Ground-state energy in 3 dimensions of matter with the Yukawa repulsion exp(−3r)/r

Identical classical particles lie in 3 dimensions at mean density 1, with the pair energy v(r) = exp(−3r)/r. Bound e₀, the infimum of the energy per particle e over all periodic configurations, with any cell and any number of particles in it.

Bounds are rounded outwards (lower ones down, upper ones up). Gaps come from the printed bounds.

The potential is a mixture of Gaussians, v = ∫ exp(−τr²) dμ with dμ = exp(−2.25/τ) dτ/√(πτ). Each is positive and has a positive transform, so it contributes at least the larger of 0 and [(π/τ)^(3/2) − 1]/2. So split v at τ = π into the narrow part s and the wide part w, with ŵ(k) = ∫₀^π (π/τ)^(3/2) exp(−π²k²/τ) dμ. Poisson summation gives
e = b + ½ Σ n s(r) + ½ Σ m ŵ(k),
where n is the mean number of partners at distance r, m ≥ 0 is the Bragg intensity at |k| > 0 (1 for each reciprocal vector of a lattice), and transforms use exp(−2πik·x). Both sums are nonnegative, as in Onsager's argument, so e₀ ≥ b = [ŵ(0) − w(0)]/2 ≈ (0.682224 − 0.283091)/2, which rounds down to 0.199566.

Crystals, with both sums taken over all shells and their tails bounded:
crystal | first two r (n) | ½ Σ n s | first two k (m) | ½ Σ m ŵ | e, at most
fcc | 1.122 (12), 1.587 (6) | 0.014532 | 1.091 (8), 1.26 (6) | 0.012183 | 0.22629
ideal hcp | 1.122 (12), 1.587 (6) | 0.01453 | 1.029 (1.5), 1.091 (2) | 0.01220 | 0.22630
bcc | 1.091 (8), 1.26 (6) | 0.0147509 | 1.122 (12), 1.587 (6) | 0.0120432 | 0.22637
A15 | 1 (1.5), 1.118 (6) | 0.015541 | 1 (1.5), 1.118 (6) | 0.012764 | 0.22788
simple cubic | 1 (6), 1.414 (12) | 0.02152 | 1 (6), 1.414 (12) | 0.01722 | 0.23831
diamond | 0.866 (4), 1.414 (12) | 0.04108 | 0.866 (4), 1.414 (12) | 0.03098 | 0.27163

The sums can't both be small. For any radial Schwartz function g, Σ n g(r) − Σ m ĝ(k) = ĝ(0) − g(0), so g ≤ s and ĝ ≥ −ŵ give Cohn and Kumar's bound e₀ ≥ b + [ĝ(0) − g(0)]/2. One shell, the same in r and k, satisfies this identity for every cubic in x = πr² times e⁻ˣ if 8x² − 42x + 35 = 0 and n = m = eˣ/((4/3)x − 1). The larger root is x = 4.211, so r = 1.1578 and n = 14.61. A cubic can thus gain at most (14.61/2)(0.001759 + 0.001471), which rounds up to 0.0236. With x = πr² and y = πk², the transform takes x, x², x³ times e⁻ˣ to 1.5 − y, 3.75 − 5y + y², 13.125 − 26.25y + 10.5y² − y³ times e⁻ʸ. So
g = (−0.008985 + 0.0155x + 0.02038x² − 0.004008x³) e⁻ˣ has
ĝ = (0.038085 − 0.01219y − 0.021704y² + 0.004008y³) e⁻ʸ.
Interval arithmetic proves both inequalities for this pair, which gains 0.023535: e₀ ≥ 0.2231.

Optimized polynomials, verified in the same way. Gaps are relative to the upper bound. The shells (uncertified) are the first with a weight over 0.001 in the relaxed optimum, the cheapest n, m ≥ 0 that obey Poisson's formula to that degree. No configuration need have them.
degree | r (n) | k (m) | lower bound | gap | seconds
3 | 1.158 (14.6) | 1.158 (14.6) | 0.22315 | 1.4% | 0.06
7 | 1.144 (13.5), 1.918 (33.5) | 1.144 (13.5), 1.918 (33.5) | 0.22433 | 0.87% | 0.1
11 | 1.142 (13.4), 1.886 (27.8) | 1.142 (13.4), 1.886 (27.8) | 0.22443 | 0.82% | 0.1
19 | 1.142 (13.4), 1.871 (25) | 1.142 (13.4), 1.871 (25) | 0.22447 | 0.80% | 0.2
31 | 1.142 (13.4), 1.871 (24.9) | 1.142 (13.4), 1.871 (24.9) | 0.22447 | 0.80% | 0.2
So 0.22447 ≤ e₀ ≤ 0.22629.

On the fcc crystal, the slack n (s − g)/2 or m (ŵ + ĝ)/2 of the last g is shared as 5.3% at r = 1.122, 25.8% at r = 1.587, 1.0% at r = 1.944, 25.7% at k = 1.091, 37.7% at k = 1.26, 2.5% at k = 1.782 and 2.0% farther out.

With the g of degree 31, Σ n (s − g) is at most twice the gap of 0.00182 in any configuration at least as good as the best crystal here. For r ≤ 0.9, s − g ≥ 0.0071, so a particle averages at most 0.52 partners there, where an ideal gas has 3.1.